At which order in the interaction does each density-matrix bound fail? Methylphosphine (CH₃PH₂), (6e, 6o)

The model geometry is Cs, with these bond lengths in Å: C–P 1.86; C–H1, C–H3 1.10; C–H2 1.09; P–H4, P–H5 1.42. Angles: H2–C–P 114°, H1–C–P 109°, H4–P–C 97°. Dihedrals: H2–C–P–H4 −47°, H1–C–P–H4 75°, H3–C–P–H4 −169°. H is the Coulomb Hamiltonian of 6 electrons in the 6 active orbitals of a ¹A′ CASSCF/cc-pVDZ solution, with 10 inner orbitals (8 a′, 2 a″) kept full. The orbitals listed are the canonical Hartree–Fock orbitals of this H. This finite model is defined by its integrals in double precision, and its lower bounds say nothing about the continuum.

Orbitals (Cs labels; main atomic weights):
1 (a′): σ(C–H2); C 2p 40%, H2 1s 35%
2 (a′): σ(P–H); H4/H5 1s 38%, P 3p 38%
3 (a″): σ(P–H); H4/H5 1s 54%, P 3p 44%
4 (a″): σ*(P–H); P 3p 50%, H4/H5 1s 45%
5 (a′): σ*(P–H); H4/H5 1s 47%, P 3p 29%
6 (a′): σ*(C–H2); H2 1s 50%, C 2p 28%

The determinant Φ with occupations |222000⟩ lies at −381.5082 hartree. E is H's lowest singlet eigenvalue, in millihartree (mEh) from there, and −E will be called the correlation energy. Now let F be Φ's Fock operator and H(λ) = F + λ(H − F), with integrals again in double precision. E(λ) is its lowest singlet eigenvalue minus ⟨Φ|H(λ)|Φ⟩. How do the lower bounds on E(λ)/λ² depend on λ?

Energy bounds are rounded outwards (lower ones down, upper ones up). The gaps and percentages that follow come from the printed numbers, and are rounded up where marked ≤.

⟨H⟩ is linear in the one- and two-electron density matrices (the moments), so its minimum under conditions that every state obeys is a lower bound, here certified in interval arithmetic. The minimizing moments are called the optimum. With annihilators a, occupations n = a†a and their total N, ⟨B†B⟩ ≥ 0 for any linear combination B of monomials aa (D), a†a† (Q) or a†a (G). For aaa (T1) or a†aa (T2), the three-electron terms cancel in ⟨B†B + BB†⟩ ≥ 0. The moments are spin-invariant, and obey the sum rules ⟨X(N − 6)⟩ = ⟨XS_z⟩ = 0 for X = 1 or a†a.

The orbital energies are −638, −565, −505, 491, 567, 735 mEh. As λ → 0, E/λ² tends to the MP2 energy. In it, moving electrons i,j → a,b gives −c(x² + y² − xy)/Δ, with the repulsion integrals x = (i,a|j,b) and y = (i,b|j,a), the rise Δ in orbital energies, and c = 1, 2 or 4 orderings of the indices. The largest terms are:
2,3 → 4,5: (2,4|3,5) = −56 and (2,5|3,4) = −60, so −4×(56² + 60² − 56×60)/2128 = −6.3
1,1 → 6,6: (1,6|1,6) = 128, so −128²/2746 = −6.0
3,3 → 4,4: (3,4|3,4) = 90, so −90²/1992 = −4.1
1,2 → 6,6: (1,6|2,6) = 62, so −2×62²/2673 = −2.9
3,3 → 5,5: (3,5|3,5) = 71, so −71²/2144 = −2.4
2,2 → 5,5: (2,5|2,5) = 69, so −69²/2264 = −2.1
1,3 → 4,5: (1,4|3,5) = 24 and (1,5|3,4) = 29, so −4×(24² + 29² − 24×29)/2201 = −1.3
From unrounded integrals, all terms add up to −29.64 (uncertified).

Bounds on E/λ², from above by the numerically exact full-CI state Ψ, with each gap as a share of that correlation energy. Pauli caps each spin orbital at one electron, and – was not solved.
λ | weight of Φ | upper | D+Pauli | DQ | DG | DQG | DQG+T1 | DQG+T1+T2
1/32 | 0.99999 | −29.9642 | −33823 (112778%) | −72.0 (140%) | −30.703 (2.5%) | −30.514 (1.8%) | −29.9676 (0.011%) | –
1/16 | 0.99995 | −30.3005 | −16958 (55866%) | −72.1 (138%) | −31.052 (2.5%) | −30.858 (1.8%) | −30.3039 (0.011%) | –
1/8 | 0.9998 | −30.9959 | −8526 (27407%) | −72.3 (133%) | −31.773 (2.5%) | −31.570 (1.9%) | −30.9993 (0.011%) | −30.9960 (≤ 0.00033%)
1/4 | 0.9990 | −32.4847 | −4312 (13174%) | −72.8 (124%) | −33.318 (2.6%) | −33.095 (1.9%) | −32.4886 (0.012%) | −32.4848 (≤ 0.00031%)
1/2 | 0.9953 | −35.9234 | −2208 (6046%) | −73.9 (106%) | −36.886 (2.7%) | −36.617 (1.9%) | −35.9308 (0.021%) | −35.9236 (≤ 0.00056%)
1 | 0.970 | −45.4317 | −1164 (2462%) | −76.4 (68%) | −46.741 (2.9%) | −46.334 (2.0%) | −45.4602 (0.063%) | −45.4328 (0.0024%)
2 | 0.627 | −89.4106 | −715 (700%) | −439 (391%) | −91.97 (2.9%) | −91.321 (2.1%) | −89.648 (0.27%) | −89.4355 (0.028%)
−1/2 | 0.9977 | −25.1959 | −2415 (9485%) | −78.2 (210%) | −25.772 (2.3%) | −25.635 (1.7%) | −25.2018 (0.023%) | −25.1960 (≤ 0.00040%)
−1 | 0.993 | −21.9041 | −1325 (5949%) | −107.0 (388%) | −22.389 (2.2%) | −22.273 (1.7%) | −21.9145 (0.047%) | −21.9044 (0.0014%)
seconds at λ = 1 | – | – | 0.02 | 0.02 | 0.04 | 0.05 | 0.09 | 0.4

If a gap in E goes as λᵖ, then doubling λ multiplies the gap in E/λ² by 2ᵖ⁻².
conditions | λ | p
D+Pauli | 1/32 to 1/16 | 2 + log₂(16927.6995/33793.0358) = 1.0
DQ | 1/32 to 1/16 | 2 + log₂(41.7995/42.0358) = 2.0
DG | 1/32 to 1/16 | 2 + log₂(0.7515/0.7388) = 2.0
DQG | 1/32 to 1/16 | 2 + log₂(0.5575/0.5498) = 2.0
DQG+T1 | 1/32 to 1/16 | 2 + log₂(0.0034/0.0034) = 2.0
To judge by these couplings: D+Pauli fails already at first order; DQ, DG, DQG and DQG+T1 get the second-order (MP2) term wrong; DQG+T1+T2 is too tight to measure.

An eigenvalue is the least value of a condition's mean square over B with coefficients of norm 1. These are uncertified, like the moments below (– if above −10⁻⁵).
λ | 1/8 | 1/4 | 1/2 | 1 | 2 | −1/2 | −1
G at the DQ optimum | −0.0032 | −0.013 | −0.051 | −0.21 | −2.0 | −0.030 | −0.15
T1 at the DQG optimum | −0.00001 | −0.00005 | −0.00026 | −0.0017 | −0.030 | −0.00013 | −0.00040
T2 at the DQG optimum | −0.00002 | −0.00009 | −0.00043 | −0.0028 | −0.046 | −0.00021 | −0.00069

At λ = 1/4, the DQ optimum violates G, for example on orbitals 4, 5 [σ*(P–H)]. Take B₁ = a†₄↑a₅↓ and B₂ = a†₅↑a₄↓.
rounded mean of | Ψ | DQ
B₁†B₁ = (1−n₄↑)n₅↓ = n₅↓ − n₄↑n₅↓ | 0.0002 | −0.0002
B₂†B₂ = n₄↓(1−n₅↑) = n₄↓ − n₄↓n₅↑ | 0.0002 | −0.0002
B₁†B₂ = a†₅↓a₄↑a†₅↑a₄↓ = −a†₅↑a†₅↓a₄↓a₄↑ | −0.0002 | −0.0007
The last column's −0.0002 for B₁ is already impossible, and the cross term makes it worse. For B = B₁ + B₂, ⟨B†B⟩ = −0.0002 − 0.0002 − 2×0.0007 = −0.0018, against 0.0000 in Ψ.

At λ = 1/4, the DQG optimum violates T1, for example on orbitals 3 [σ(P–H)] and 4, 5 [σ*(P–H)]. Take B₁ = a₅↓a₅↑a₃↑ and B₂ = a₄↓a₄↑a₃↑ (braces are anticommutators).
rounded mean of | Ψ | DQG
{B₁†, B₁} = n₃↑n₅↑n₅↓ + (1−n₃↑)(1−n₅↑)(1−n₅↓) = 1 − n₃↑ − n₅↑ − n₅↓ + n₃↑n₅↑ + n₃↑n₅↓ + n₅↑n₅↓ | 0.000257 | 0.000290
{B₂†, B₂} = n₃↑n₄↑n₄↓ + (1−n₃↑)(1−n₄↑)(1−n₄↓) | 0.000136 | 0.000101
{B₁†, B₂} = [n₃↑ + (1−n₃↑)]a†₅↑a†₅↓a₄↓a₄↑ = a†₅↑a†₅↓a₄↓a₄↑ | 0.000180 | 0.000200
In the last column the cross term's size exceeds the Cauchy–Schwarz limit √(0.000290×0.000101) = 0.000171. For B = B₁ − 2B₂, ⟨B†B + BB†⟩ = 0.000290 + 4×0.000101 − 4×0.000200 = −0.000106, against 0.000081 in Ψ.

At λ = 1/4, the DQG optimum violates T2, for example on orbitals 2, 3 [σ(P–H)] and 4, 5 [σ*(P–H)]. Take B₁ = a†₂↓a₅↓a₃↑ and B₂ = a†₃↓a₄↓a₃↑.
rounded mean of | Ψ | DQG
{B₁†, B₁} = (1−n₂↓)n₃↑n₅↓ + n₂↓(1−n₃↑)(1−n₅↓) = n₂↓ − n₂↓n₃↑ − n₂↓n₅↓ + n₃↑n₅↓ | 0.000251 | 0.000280
{B₂†, B₂} = n₃↑(1−n₃↓)n₄↓ + (1−n₃↑)n₃↓(1−n₄↓) | 0.000158 | 0.000095
{B₁†, B₂} = −[n₃↑ + (1−n₃↑)]a†₃↓a†₅↓a₄↓a₂↓ = −a†₃↓a†₅↓a₄↓a₂↓ | −0.000176 | −0.000181
In the last column the cross term's size exceeds the Cauchy–Schwarz limit √(0.000280×0.000095) = 0.000163. For B = B₁ + 2B₂, ⟨B†B + BB†⟩ = 0.000280 + 4×0.000095 − 4×0.000181 = −0.000064, against 0.000179 in Ψ.

At λ = 2, the DQ optimum violates G, for example on orbitals 2 [σ(P–H)], 4 [σ*(P–H)] and 6 [σ*(C–H2)]. Take B₁ = a†₆↑a₄↑ and B₂ = a†₂↑a₄↑.
rounded mean of | Ψ | DQ
B₁†B₁ = n₄↑(1−n₆↑) = n₄↑ − n₄↑n₆↑ | 0.146 | 0.160
B₂†B₂ = (1−n₂↑)n₄↑ = n₄↑ − n₂↑n₄↑ | 0.059 | 0.011
B₁†B₂ = −n₄↑a†₂↑a₆↑ | 0.001 | 0.408
In the last column the cross term's size exceeds the Cauchy–Schwarz limit √(0.160×0.011) = 0.042. For B = B₁ − B₂, ⟨B†B⟩ = 0.160 + 0.011 − 2×0.408 = −0.645, against 0.203 in Ψ.

At λ = −1, the DG optimum violates Q, for example on orbitals 3 [σ(P–H)] and 4 [σ*(P–H)]. Take B₁ = a†₄↑a†₄↓ and B₂ = a†₃↑a†₃↓.
rounded mean of | Ψ | DG
B₁†B₁ = (1−n₄↑)(1−n₄↓) = 1 − n₄↑ − n₄↓ + n₄↑n₄↓ | 0.99657 | 0.99679
B₂†B₂ = (1−n₃↑)(1−n₃↓) = 1 − n₃↑ − n₃↓ + n₃↑n₃↓ | 0.00180 | 0.00137
B₁†B₂ = a₄↓a₄↑a†₃↑a†₃↓ = a†₃↑a†₃↓a₄↓a₄↑ | 0.03357 | 0.03980
In the last column the cross term's size exceeds the Cauchy–Schwarz limit √(0.99679×0.00137) = 0.03695. For B = B₁ − 21B₂, ⟨B†B⟩ = 0.99679 + 441×0.00137 − 42×0.03980 = −0.07064, against 0.38043 in Ψ.

The DQ gap is 24 times the DG gap with repulsion (λ = 1), and 175 times it with attraction (λ = −1).